Ising triangular-lattice fragment of five spins with a staggered mode

With Pauli matrices X, Y, Z, and no cut-off on the quanta, whose energy is the unit,
H = h + a†a + gV(a + a†), g = 0.3,
h = 0.5(X₁ + X₂ + X₃ + X₄ + X₅) + Z₁Z₂ + Z₂Z₃ + Z₂Z₄ + Z₂Z₅ + Z₃Z₄ + Z₄Z₅,
V = Z₁ − Z₂ + Z₃ + Z₄ + Z₅.
Enclose the lowest energy E.

Bounds are rounded outwards (lower ones down, upper ones up). Gaps come from the printed numbers.

h has the lowest level −4.485. With |A|² = A†A, dropping |a + gV|² leaves h − 0.09V² ≥ −5.417, where
V² = 5 − 2(Z₁Z₂ − Z₁Z₃ − Z₁Z₄ − Z₁Z₅ + Z₂Z₃ + Z₂Z₄ + Z₂Z₅ − Z₃Z₄ − Z₃Z₅ − Z₄Z₅).
The bound ignores the commutators
C = [h, V] = −i(Y₁ − Y₂ + Y₃ + Y₄ + Y₅),
D = [V, C] = −2(X₁ + X₂ + X₃ + X₄ + X₅),
C†C = 5 − 2(Y₁Y₂ − Y₁Y₃ − Y₁Y₄ − Y₁Y₅ + Y₂Y₃ + Y₂Y₄ + Y₂Y₅ − Y₃Y₄ − Y₃Y₅ − Y₄Y₅).

Eigenstates have ⟨[H, Va]⟩ = ⟨(C − V)a − gV²⟩ = 0. Adding cg times this and its adjoint turns the square into |a + g(1 − c)V − gcC|², and leaves h − g²[(1 + c²)V² − c(1 − c)D + c²C†C]. Its lowest level, a lower bound on E for any c, is at least −5.406 at c = 0.03, −5.401 at 0.05, −5.396 at 0.1, −5.400 at 0.15 and −5.415 at 0.2 (near the best of eleven values tried, 10 ms in all). For c = 0.1 the operator is
h − 0.0909V² + 0.0081D − 0.0009C†C = −0.459 + 0.4838(X₁ + X₂ + X₃ + X₄ + X₅) + 0.0018(Y₁Y₂ − Y₁Y₃ − Y₁Y₄ − Y₁Y₅ + Y₂Y₃ + Y₂Y₄ + Y₂Y₅ − Y₃Y₄ − Y₃Y₅ − Y₄Y₅) + 1.1818(Z₁Z₂ + Z₂Z₃ + Z₂Z₄ + Z₂Z₅) − 0.1818(Z₁Z₃ + Z₁Z₄ + Z₁Z₅ + Z₃Z₅) + 0.8182(Z₃Z₄ + Z₄Z₅).

The adiabatic bound works with the coordinate q = (a + a†)/2 instead. The zero-point energy of an oscillator of frequency κ gives a†a ≥ (1 − κ²)q² − (1 − κ)/2, and what is left can be minimized at each q. The lowest level of h + 0.6qV is concave in q, so it lies above its chords, and its slope is at most 3 in size. At q = 0, ±0.25, …, ±1.75 it is at least −4.485, −4.894, −5.345, −5.813, −6.3, −6.814, −7.363, −7.953. With κ = 0.2 the worst piece is −4.244 − 2.056q + 0.96q² − 0.4, at q ≈ 1.071, so E ≥ −5.745. A finer and wider grid gives −5.742 at κ = 0.2, and a coherent state at q = 1 gives E ≤ −5.299.

Ritz gives −4.990 with 1 quantum, −5.194 with 2, −5.317 with 4 and −5.33805 with 8. From below, E ≥ x if every 32×32 pivot Fₙ = h + n − x − (n + 1)g²VFₙ₊₁⁻¹V is positive, where a completed square shows Fₙ ≥ n/2 for large n. With that and Ritz at 22 quanta, E is in [−5.3381610, −5.3381609] (60 ms). Relative to the shift from h's level (≈ 0.853) the gaps are 9.2% (square), 6.8% (commutator) and 47% (adiabatic).

uncertified means | h | V² | D | C†C
lowest level at c = 0 | −4.27 | 12.72 | 4.51 | 4.16
at c = 0.1 | −4.27 | 12.75 | 4.39 | 4.23
Ritz state, with ⟨a†a⟩ ≈ 1.0 | −4.25 | 12.47 | 3.91 | 5.20

As g varies, with the lower bounds on the left:
g | square | commutator (c) | adiabatic (κ) | E | coherent state
0.075 | −4.536 | −4.535 (0.1) | −4.688 (0.8) | [−4.531, −4.530] | −4.506
0.15 | −4.692 | −4.686 (0.1) | −4.958 (0.55) | [−4.672, −4.671] | −4.646
0.225 | −4.969 | −4.957 (0.1) | −5.294 (0.4) | [−4.926, −4.925] | −4.900
0.3 | −5.417 | −5.396 (0.1) | −5.742 (0.2) | [−5.339, −5.338] | −5.299
0.45 | −7.465 | −7.450 (0.05) | −7.852 (0.05) | [−7.388, −7.387] | −7.363
0.6 | −11.204 | −11.197 (0.03) | −11.659 (0.05) | [−11.166, −11.165] | −11.160